Umbrella motion of chloroalumane

Let x measure the pyramidal distortion at Al in chloroalumane (SMILES [AlH2][Cl]), as mass-weighted distance from planarity along a relaxed path, in units of 0.72 √u Å. In cm⁻¹, on the whole line,

H = −32.5 d²/dx² + V, V = 2967x² − 89x⁴ + 27x⁶.

V (with its sixth-order term set by hand, so that it rises far out) was fitted to CCSD(T)/def2-TZVPP energies for |x| ≤ 1.3 (rms error 3 cm⁻¹); the rounded numbers define H. Bound the lowest even and odd levels, E₀ and E₁, and their difference δ. All claims are about this model, not about experiment.

Bounds, including derived ones and any figure marked "at most", are rounded outwards (lower ones down, upper ones up). Widths, ratios and the percentage come from the printed numbers.

V has a single minimum, at x = 0, with harmonic quantum 621.1. A tangent to V as a function of x² is an oscillator that lies under it:

V ≈ −0.272 + 2893.82x² + (0.1 + 27x²)(x² − 1.65)².

Dropping the last term gives E₀ ≥ 306.40, from −0.272 + √(32.5·2893.82). That falls short of the best upper bound below by 1.1% of the zero-point energy, 309.9. The tangent at x² = 1.65 gives E₁ ≥ 919.75, from −0.272 + 3√(32.5·2893.82).

Bazley and Fox keep part of what was dropped: R² ≥ RPR for any projector P. For that take

V = −107.604 + 2950.41x² + (24.4 + 27x²)(x² − 2.1)².

Its oscillator has states |n⟩ at −107.604 + 309.658(2n + 1), and R = x² − 2.1 has ⟨n|R|n⟩ = 0.05248(2n + 1) − 2.1 and ⟨n + 2|R|n⟩ = 0.05248√((n + 1)(n + 2)). The rest of V is 24.4R² + 27(xR)². With P on the first N states of a given parity (in the last square, on x times those), only finitely many levels move. For N = 1, R|0⟩ = −2.048|0⟩ + 0.07421|2⟩ and xR|1⟩ = −0.445|0⟩ − 0.5783|2⟩ + 0.05889|4⟩, so the even block is

[309.7, 3.2, −0.7; 3.2, 1449.9, −0.9; −0.7, −0.9, 2679.4],

with lowest eigenvalue at least 309.6; the first unmoved even level is 3918. The smaller of the two bounds E₀, and is already above the tangent bound. Upper ends in the table are Ritz values in the same N + 2 states.

N | E₀ | E₁ | δ | width/final δ | time
1 | [309.68, 309.86] | [927.78, 928.32] | [617.92, 618.64] | 0.0012 | 7 ms
2 | [309.8516016, 309.8516104] | [928.312245, 928.312260] | [618.46063, 618.46066] | 4.9×10⁻⁸ | 7 ms
3 | [309.85160961, 309.85161032] | [928.3122549, 928.3122592] | [618.46064, 618.46065] | 1.6×10⁻⁸ | 8 ms
4 | [309.851610313, 309.851610318] | [928.312259083, 928.312259122] | [618.46064, 618.46065] | 1.6×10⁻⁸ | 7 ms

The two brackets separate at N = 1. At N = 2 the lower bound on E₀ is off by at most 8.8×10⁻⁶ and the upper one by at most 8.7×10⁻⁸. The last row also gives E₂ in [1544.5150, 1544.5151] and E₃ in [2158.9224, 2158.9225]. So the fundamental of chloroalumane is 0.9958 times the harmonic one, and the next spacing, in [616.20274, 616.20285], is provably smaller than δ.

With the same V and other masses, and R chosen afresh for each:

change | kinetic coefficient | N | E₀ | δ | lower end/618.46064
D for H throughout | 18.2 | 4 | [231.991, 231.992] | [463.25, 463.26] | 0.749
T for H throughout | 13.5 | 4 | [199.847, 199.848] | [399.14, 399.15] | 0.645

Gaps and ratios use the printed bounds unless stated. Intermediate decimals and uncertified values are each rounded from full precision. The final bounds are the row N = 4, and the worked block is the row N = 1.